Boundary terms in a cluster bound for the Hubbard model with correlated hopping on the diamond chain at n = 1

Spin-½ electrons move on an infinite one-dimensional lattice with sites A, B and C in each cell. Each cell's bonds, with the far end's cell offset in brackets, are A–B, A–C, B–A(1), C–A(1). Coordination numbers are 4 for A, and 2 for B and C.

  H = Σ_bonds [−t T_ij + κ(X_ij + X_ji)] + Σ_sites U d_i,

with T_ij = Σ_σ (c†_iσ c_jσ + h.c.), n_i = n_i↑ + n_i↓, d_i = n_i↑ n_i↓ and X_ij = Σ_σ (c†_iσ c_jσ + h.c.) n_i,−σ. Here t = 1, κ = 0.2 and U = 4. There is n = 1 electron per site, and e is the ground-state energy per site.

Take the cluster A0 B0 C0 A1 B1 C1, with sites numbered 1 to 6 in that order. Sites are named by position, so B1 is site B of cell 1. Which equalities between the means of equivalent operators raise its lower bound on e most, once the weights of H's own terms are optimized?

Bounds are rounded outwards (lower ones down, upper ones up). Gaps and percentages come from the printed numbers.

Averaging a ground state over the lattice's symmetries keeps its energy and gives equivalent terms equal means. The equivalent sites are B ~ C. So if a cluster operator h has the same total coefficient, for each type of term, as one cell of H − μ Σ n_i, then 3e − 3μ = ⟨h⟩, which is at least the lowest level λ of h over all sectors of particle number and Sᶻ. Each bound has its own best μ, and a cluster's means refer to a mixture of the lowest states of h with the right density. The cluster has the bonds 12 13 24 34 45 46. Equal weights give
  h = −(2/3)(T_12 + T_13 + T_24 + T_34 + T_45 + T_46) + 2(d_1 + d_2 + d_3 + d_4 + d_5 + d_6) + (2/15)(X_12 + X_13 + X_21 + X_24 + X_31 + X_34 + X_42 + X_43 + X_45 + X_46 + X_54 + X_64) − μ[0.5(n_1 + n_2 + n_3 + n_4 + n_5 + n_6)],
and e ≥ −0.5599 at μ ≈ 2.75. The largest sector has 400 states. Some of the means that should agree are (uncertified)
  d_1 0.101, d_4 0.125;
  d_2 0.079, d_5 0.064;
  T_12 0.963, T_24 0.595, T_45 0.974;
  X_12 0.481, X_42 0.285, X_45 0.468;
  X_21 0.484, X_24 0.296, X_54 0.504;
  n_1 1.001, n_4 0.978.
The optimized weights, at μ = 2.34, round to
  h = −0.97(T_12 + T_13)/2 − 2.12(T_24 + T_34)/2 − 0.91(T_45 + T_46)/2 + 0.01(X_12 + X_13)/2 + 0.52(X_42 + X_43)/2 + 0.27(X_45 + X_46)/2 + 0.32(X_21 + X_31)/2 + 0.5(X_24 + X_34)/2 − 0.02(X_54 + X_64)/2 + 0.09 d_1 + 3.91 d_4 + 7.06(d_2 + d_3)/2 + 0.94(d_5 + d_6)/2 + 0.06 n_1 − 2.4 n_4 − 4.42(n_2 + n_3)/2 − 0.26(n_5 + n_6)/2.
With 0, 1, 2, … electrons the lowest levels are about 0.00, −3.92, −6.69, −8.06, −8.31, −8.454, −8.495, −8.25, −7.88, −7.40, −6.35, −4.34, −2.04. The proved minimum gives e ≥ [−8.4953 + 2.34 × 3]/3 ≥ −0.4918.

Upper bounds come from trial states. Uncorrelated sites, filled at random so as to minimize just the on-site terms, have energy 0. A Hartree–Fock state (local spins up to 0.44, a net spin of 0.17 per site) gives e ≤ −0.3813. Matrix-product states of bond dimension 16 and 40 give e ≤ −0.4265 and −0.4271, the last with Sᶻ = 1/2 per cell. A gap is the distance from a lower bound to −0.4271, relative to the energy 0.4271 gained over the uncorrelated sites.

If operators F and G are equivalent in the lattice, a multiple of F − G may be added to h, and the best one forces ⟨F⟩ = ⟨G⟩. Below, operators are averaged over the permutations generated by (5 6) and (2 3). We write S_i for the spin at i, Y_ij = Σ_σ (c†_iσ c_jσ + h.c.)(n_i,−σ − n_j,−σ)², S_ij = ½ c†_i σ c_j + h.c. (σ being the Pauli matrices) and R_kij = c†_k↑ c†_k↓ (c_i↓ c_j↑ + c_j↓ c_i↑) + h.c. For the five types of operator whose means disagree most, among simple ones on up to three orbitals, imposing just the most violated relation gives
  S_1·S_23 − S_4·S_56, with mean 0.211: e ≥ −0.4823;
  Y_12 − Y_45, with mean 0.094: e ≥ −0.4819;
  n_5 S_4·S_6 − n_2 S_1·S_3, with mean 0.083: e ≥ −0.4862;
  S_4·S_5 − S_1·S_2, with mean 0.082: e ≥ −0.4860;
  S_2·S_56 − S_5·S_23, with mean 0.053: e ≥ −0.4870.
Each step below makes such trials and keeps the best, reoptimizing all coefficients. An arrow is a translation, and ~ another symmetry.
step | F | G | their sites | ⟨F⟩, ⟨G⟩ before | both after | lower bound | its rise as a share of the starting gap
1 | Y_12 | Y_45 | A0 B0 → A1 B1 | 0.689, 0.595 | 0.629 | −0.4819 | 15%
2 | S_4·S_5 | S_1·S_2 | A1 B1 → A0 B0 | −0.238, −0.264 | −0.243 | −0.4812 | 1.1%
3 | R_123 | R_456 | A0 B0 C0 → A1 B1 C1 | 0.119, 0.114 | 0.117 | −0.4805 | 1.1%

At step 3 the largest mismatch, 0.013 between S_1·S_23 and S_4·S_56, would have gained 0.0003, against 0.0007 for the one kept.

Optimizing the weights of H's terms imposes 10 relations and gives −0.4918. Whole families, with P_ij = c†_i↑ c†_i↓ c_j↓ c_j↑ + h.c., add to that:
family | more relations | lower bound | share of that gap closed
+ S_k·S_ij | 10 | −0.4812 | 16%
+ Y_ij | 3 | −0.4819 | 15%
+ d_k S_i·S_j | 10 | −0.4845 | 11%
+ S_i·S_j | 3 | −0.4856 | 10%
+ n_k S_i·S_j | 10 | −0.4856 | 10%
+ d_k T_ij | 10 | −0.4886 | 4.9%
+ R_kij | 10 | −0.4888 | 4.6%
+ n_k T_ij | 10 | −0.4891 | 4.2%
+ X_ij | 4 | −0.4893 | 3.9%
+ n_i n_j | 3 | −0.4893 | 3.9%
+ P_ij | 3 | −0.4893 | 3.9%
+ n_i d_j | 8 | −0.4895 | 3.6%
+ n_k n_i n_j | 3 | −0.4897 | 3.2%
+ d_i d_j | 3 | −0.4917 | 0.2%
+ the families on up to two orbitals together | 28 | −0.4804 | 18%
+ the families on up to three orbitals together | 91 | −0.4802 | 18%
The first eight families' largest mismatches at the optimized weights are S_1·S_23 0.020 against S_4·S_56 −0.191; Y_12 0.689 against Y_45 0.595; d_5 S_4·S_6 0.001 against d_2 S_1·S_3 −0.013; S_4·S_5 −0.224 against S_1·S_2 −0.306; n_5 S_4·S_6 −0.224 against n_2 S_1·S_3 −0.307; d_5 T_46 0.044 against d_2 T_13 0.026; R_123 0.125 against R_456 0.109; n_4 T_56 −0.097 against n_1 T_23 −0.113.
The family T_ij, with one relation, gains next to nothing alone and has no row. The last row took 2 s from a warm start, and the three chosen relations reach 97% of its gain over their starting point.

The gap 0.0531 of the best bound splits among the terms of H by the difference of their uncertified means:
term | coefficient per site | mean in the bound | in the best trial state | part of the gap
d_i on A | 4/3 | 0.1183 | 0.0992 | −0.025
d_i on B and C | 8/3 | 0.0749 | 0.0607 | −0.038
T_ij | −4/3 | 0.7848 | 0.6758 | 0.145
X_ij with i on A | 4/15 | 0.3841 | 0.3314 | −0.014
X_ij with i on B and C | 4/15 | 0.3992 | 0.3425 | −0.015

Result: −0.4802 ≤ e ≤ −0.4271, a gap of 12%. The lower bound comes from adding the families on up to three orbitals together, by a separate certificate that is not shown. The best mean-field energy found, −0.3813, is too high by 0.0458 to 0.0989.